Electrons at fillings 1/6, 2/7 and 3/7 of the lowest Landau level, between two metal gates

Spin-polarized electrons on the infinite plane are confined to the lowest Landau level, with ν particles per flux quantum. Lengths are in magnetic lengths ℓ, and energies in e²/ℓ. Metal planes lie at distance 3 on both sides. The pair potential is v(r) = Σⱼ (−1)ʲ/√(r² + 36j²), summed over all integers j, with transform v̂(k) = 2π tanh(3k)/k. We bound ε, the least interaction energy per particle less the uniform mean field, in this projected model.

Bounds are rounded outwards: lower ones and their terms down, and upper ones (the trial states' energies) up. Gaps and percentages come from the printed numbers.

The guiding centres Rⱼ have a structure factor s = ⟨|Σⱼ exp(ik·Rⱼ)|²⟩/N ≥ 0, averaged over angles and without the mean density's peak. Write x = k² and [f] = ∫s f exp(−x/2) dx. A particle has on average aₘ = 2ν − 2(−1)ᵐ + [Lₘ] ≥ 0 partners of relative angular momentum m, with Laguerre's Lₘ(x). The statistics make aₘ = 0 for even m. With U = v̂/(4π), ε = ε₀ + [U]/2, where ε₀ = −½∫U exp(−x/2) dx = −0.51498, rounded down. Since s ≥ 0, any W ≤ U has [W] ≤ [U]. A certificate is a W whose moment the constraints bound from below. Interval arithmetic proves each inequality for all x > 0.

Those are the pair constraints. For three-fermion operators O, ⟨O†O + OO†⟩ ≥ 0 gives matrix conditions on the same unknowns. T2 is for a pair with odd m and a hole with angular momentum j about it, up to some m + j. Its diagonal is aₘ/4 + [ψ] ≥ 1, where ψ = 2(i!/(i + l)!) xˡ Lᵢ⁽ˡ⁾(x)² exp(−x/2), i = min(m, j) and l = |m − j|. T1 is for three particles, up to some total angular momentum, and starts with 3a₁ + a₃ ≥ 16 − 16/(3ν).

ν = 1/6. Use T2 for m = 3 and j = 5, with ψ = (1/10)x²(10 − 10x + (5/2)x² − (1/6)x³)² exp(−x/2).
W = 0.5L₀ + 0.114L₁ + 0.034L₂ + 0.01L₃ + 0.004ψ = 0.658 − 0.212x + 0.064x²/2 − 0.01x³/6 + 0.004ψ ≤ U

x | 0.5 | 1 | 1.6 | 4 | 7.3 | 10 | 14.2
U | 0.6871 | 0.4975 | 0.3949 | 0.2500 | 0.1851 | 0.1581 | 0.1327
W | 0.5622 | 0.4777 | 0.3939 | 0.2157 | 0.1834 | 0.0833 | 0.0632

So [W] = 0.824 − 1.316ν + 0.114a₁ + 0.009a₃ + 0.004(a₃/4 + [ψ] − 1), and ε ≥ −0.51498 + 0.30233 = −0.21265.

ν = 2/7.
W = 0.4807L₀ + 0.0964L₁ + 0.0292L₂ + 0.0088L₃ + 0.0021L₄ + 0.0003L₅ = 0.6175 − 0.1911x + 0.0712x²/2 − 0.0202x³/6 + 0.0036x⁴/24 − 0.0003x⁵/120 ≤ U

x | 0.5 | 1 | 2.2 | 4 | 7.8 | 10 | 15 | 20.1
U | 0.6871 | 0.4975 | 0.3370 | 0.2500 | 0.1790 | 0.1581 | 0.1291 | 0.1115
W | 0.5304 | 0.4588 | 0.3369 | 0.2431 | 0.1782 | 0.1498 | 0.0938 | 0.1014

So [W] = 0.813 − 1.235ν + 0.0964a₁ + 0.0088a₃ + 0.0003a₅, and ε ≥ −0.51498 + 0.23007 = −0.28491.

ν = 3/7.
W = 0.4444L₀ + 0.076L₁ + 0.019L₂ + 0.0055L₃ = 0.5449 − 0.1305x + 0.0355x²/2 − 0.0055x³/6 ≤ U

x | 0.5 | 1 | 2 | 2.9 | 4 | 6.4 | 10 | 15
U | 0.6871 | 0.4975 | 0.3534 | 0.2936 | 0.2500 | 0.1976 | 0.1581 | 0.1291
W | 0.4840 | 0.4312 | 0.3476 | 0.2934 | 0.2482 | 0.1964 | 0.0982 | −0.5126

So [W] ≥ 0.31629 + 0.0595a₁ + 0.0055(3a₁ + a₃ − 32/9), and ε ≥ −0.51498 + 0.15814 = −0.35684.

Upper bounds come from Hartree–Fock states. Uniform occupation gives νε₀, and each density wave adds its direct energy less its exchange. Laughlin's 1/p state has aₘ = 0 for m < p, so its energy is at most the largest that the constraints then allow. Each crystal starts as named and is iterated towards self-consistency, which changes its pattern where marked.

State | ν = 1/6 | ν = 2/7 | ν = 3/7
uniform occupation | −0.0858 | −0.1471 | −0.2207
stripes | −0.1647 (period 5.1) | −0.2352 (period 4.4) | −0.3001 (period 4)
triangular Wigner crystal | −0.1905 | −0.2601 | −0.3131
triangular crystal of 2-particle bubbles | −0.1794 (relaxed to a honeycomb) | −0.2116 | −0.2962
Laughlin fluid | −0.1111 (1/5 with quasiholes) | −0.1688 (1/3 with quasiholes) | –
domains of Laughlin's 1/3 and 2/3 | – | – | −0.2219

Optimized lower bounds follow, first from the pair constraints up to a given m, and last with one group of them left out.

Constraints | ν = 1/6 | ν = 2/7 | ν = 3/7 | Time
s ≥ 0 alone | −0.5150 | −0.5150 | −0.5150 | –
m ≤ 1 | −0.2461 | −0.3016 | −0.3623 | 0.03 s
m ≤ 3 | −0.2120 | −0.2858 | −0.3602 | 0.04 s
m ≤ 5 | −0.2022 | −0.2848 | −0.3583 | 0.05 s
m ≤ 7 | −0.1994 | −0.2844 | −0.3583 | 0.04 s
m ≤ 11 | −0.1988 | −0.2841 | −0.3578 | 0.07 s
m ≤ 15 | −0.1988 | −0.2840 | −0.3578 | 0.09 s
m ≤ 19 | −0.1987 | −0.2839 | −0.3578 | 0.1 s
pairs and T1 to 15 | −0.1987 | −0.2839 | −0.3552 | 0.2 s
pairs and T2 to 4 | −0.1987 | −0.2839 | −0.3575 | 0.1 s
pairs and T2 to 10 | −0.1986 | −0.2799 | −0.3446 | 0.3 s
pairs and T1 to 15 and T2 to 16 | −0.1984 | −0.2777 | −0.3433 | 1.4 s
m ≤ 19 without the statistics' zeros | −0.1987 | −0.2845 | −0.3594 | –
m ≤ 19 without aₘ ≥ 0 | −0.2999 | −0.3306 | −0.3675 | –

With gaps relative to the best trial state's gain over uniform occupation:
At ν = 1/6, −0.1984 ≤ ε ≤ −0.1905 (7.5%); T1 and T2 close 3.7% of the gap that pairs leave.
At ν = 2/7, −0.2777 ≤ ε ≤ −0.2601 (16%); T1 and T2 close 26% of the gap that pairs leave.
At ν = 3/7, −0.3433 ≤ ε ≤ −0.3131 (33%); T1 and T2 close 32% of the gap that pairs leave.

The first amplitudes at the relaxations' optima are uncertified, and 0 means under 0.0005.

m | 1 | 3 | 5 | 7
pseudopotential Vₘ | 0.239 | 0.0930 | 0.0503 | 0.0309
ν = 1/6: aₘ with pair constraints | 0 | 0 | 0 | 0
with T1 and T2 | 0 | 0 | 0 | 0
in the best trial state | 0.002 | 0.05 | 0.29 | 0.81
ν = 2/7: aₘ with pair constraints | 0 | 0 | 2.73 | 3.58
with T1 and T2 | 0 | 0.56 | 2.48 | 1.22
in the best trial state | 0.13 | 0.90 | 1.80 | 1.74
ν = 3/7: aₘ with pair constraints | 0 | 2.89 | 3.65 | 0
with T1 and T2 | 0.24 | 3.05 | 1.84 | 0.89
in the best trial state | 0.74 | 2.22 | 2.08 | 1.27